Matching powers in a factorization for a quartic potential in three dimensions

(a) A particle in three dimensions has H = −∇² + V with V = r⁴/4 − 3r³ + 10r² − 3r (ħ²/2m = 1). E₀ is its lowest energy with angular momentum ℓ = 1. Choose the factorization so as to cancel as much of V as possible. Does it give E₀ exactly?
(b) As in (a), with V = 4r⁴ − 12r³ + 10r² − 12r.
(c) As in (a), with V = 9r⁴ − 18r³ + 10r² − 18r.

Bounds are rounded outwards (lower ones down, upper ones up). Gaps and percentages come from the rounded numbers as printed.

(a) Writing ψ = rYf(r), with Y a spherical harmonic, makes f a radial function in 5 dimensions, with ∇²f = f″ + 4f′/r and weight r⁴.

For real W(r), integrating ‖f′ + Wf‖² by parts gives H = A†A + U, with A = d/dr + W and U = V + div W − W², where div W = W′ + 4W/r (it is enough to treat f that vanish near r = 0). As A†A ≥ 0, E₀ ≥ inf U, and a number lies under U if the difference can be written with no negative term. Take W = ar² + br, and cancel the coefficients in U of
  r⁴: 1/4 − a² = 0, take a = 1/2
  r³: −2ab − 3 = −b − 3 = 0, so b = −3

With W = r²/2 − 3r,
  div W = 3r − 15 and W² = r⁴/4 − 3r³ + 9r²
  U = r² − 15
  U + 15 = r² ≥ 0
so E₀ ≥ −15, though not with equality, as U isn't constant.

It pays to cancel less. For W = 5/2,
  div W = 10/r and W² = 25/4
  U = r⁴/4 − 3r³ + 10r² − 3r − 25/4 + 10/r
  r(U − 31/4) = r⁵/4 − 3r⁴ + 10r³ − 3r² − 14r + 10 = (r − 1)²[(1/4)r(r − 11/2)² + (15/64)(r − 6)² + r²/64] + (9/16)(r − 5/3)² ≥ 0
so E₀ ≥ 31/4 = 7.75.

Upper bound. The mean energy of any trial state is at least E₀. The state f = e^(−a²r²/2) has ⟨rⁿ⁺²⟩/⟨rⁿ⟩ = (n + 5)/(2a²) and ⟨r⟩ = 8/(3√π·a), and kinetic energy 5a²/2. So ⟨H⟩ = 5a²/2 + 35/(16a⁴) − 24/(√π·a³) + 25/a² − 8/(√π·a), which has a minimum near a = 1.40, and a = 7/5 gives E₀ ≤ 49/10 + 3125/5488 − 3000/(343√π) + 625/49 − 40/(7√π) < 10.066.

So 7.750 ≤ E₀ ≤ 10.066, a gap of 22% of the height above the bottom of the well (10.3). Numerically (uncertified) E₀ ≈ 10.0523. On the same scale the lower bounds −15.000 and 7.750 miss it by 243% and 22%, and the upper by 0.13%.

(b) Take W = ar² + br, and cancel the coefficients in U of
  r⁴: 4 − a² = 0, take a = 2
  r³: −2ab − 12 = −4b − 12 = 0, so b = −3

With W = 2r² − 3r,
  div W = 12r − 15 and W² = 4r⁴ − 12r³ + 9r²
  U = r² − 15
  U + 15 = r² ≥ 0
so E₀ ≥ −15, though not with equality, as U isn't constant.

It pays to cancel less. For W = 9r²/5 − 12r/5,
  div W = 54r/5 − 12 and W² = 81r⁴/25 − 216r³/25 + 144r²/25
  U = 19r⁴/25 − 84r³/25 + 106r²/25 − 6r/5 − 12
  U + 73/6 = (19/25)(r² − 42r/19 + 1/3)² + (28/1425)(r − 57/28)² + 1/1260 ≥ 0
so E₀ ≥ −73/6 > −12.17.

Upper bound. Take f = φ = r¹⁴ e^(−10r), so that f′/φ = 14/r − 10. Averaging over the normalized φ², ⟨rⁿ⁺¹⟩/⟨rⁿ⟩ = (n + 33)/20, so ⟨1/r²⟩ = 25/62, ⟨1/r⟩ = 5/8, ⟨r⟩ = 33/20, ⟨r²⟩ = 561/200, ⟨r³⟩ = 3927/800 and ⟨r⁴⟩ = 35343/4000. Then
  kinetic = ⟨100 − 280/r + 196/r²⟩ = 100 − 175 + 2450/31 = 125/31
  potential = ⟨4r⁴ − 12r³ + 10r² − 12r⟩ = 35343/1000 − 11781/200 + 561/20 − 99/5 = −1914/125
and E₀ ≤ 125/31 − 1914/125 = −43709/3875 < −11.27.

So −12.17 ≤ E₀ ≤ −11.27, a gap of 17% of the height above the bottom of the well (5.31). Numerically (uncertified) E₀ ≈ −11.892. On the same scale the lower bounds −15.00 and −12.17 miss it by 59% and 5.2%, and the upper by 12%.

(c) Take W = ar² + br, and cancel the coefficients in U of
  r⁴: 9 − a² = 0, take a = 3
  r³: −2ab − 18 = −6b − 18 = 0, so b = −3

With W = 3r² − 3r,
  div W = 18r − 15 and W² = 9r⁴ − 18r³ + 9r²
  U = r² − 15
  U + 15 = r² ≥ 0
so E₀ ≥ −15, though not with equality, as U isn't constant.

It pays to cancel less. For W = 17r²/6 − 79r/30,
  div W = 17r − 79/6 and W² = 289r⁴/36 − 1343r³/90 + 6241r²/900
  U = 35r⁴/36 − 277r³/90 + 2759r²/900 − r − 79/6
  U + 133/10 = (r − 27/20)²[(35/36)(r − 1/4)² + r/30 + 1/96] + 139r/8000 + 277/76800 ≥ 0
so E₀ ≥ −133/10 = −13.3.

Upper bound. The state f = e^(−a²r²/2) has ⟨rⁿ⁺²⟩/⟨rⁿ⟩ = (n + 5)/(2a²) and ⟨r⟩ = 8/(3√π·a), and kinetic energy 5a²/2. So ⟨H⟩ = 5a²/2 + 315/(4a⁴) − 144/(√π·a³) + 25/a² − 48/(√π·a), which has a minimum near a = 1.30, and a = 5/4 gives E₀ ≤ 125/32 + 4032/125 − 9216/(125√π) + 16 − 192/(5√π) < −11.09.

So −13.30 ≤ E₀ ≤ −11.09, a gap of 30% of the height above the bottom of the well (7.29). Numerically (uncertified) E₀ ≈ −13.182. On the same scale the lower bounds −15.00 and −13.30 miss it by 25% and 1.6%, and the upper by 29%.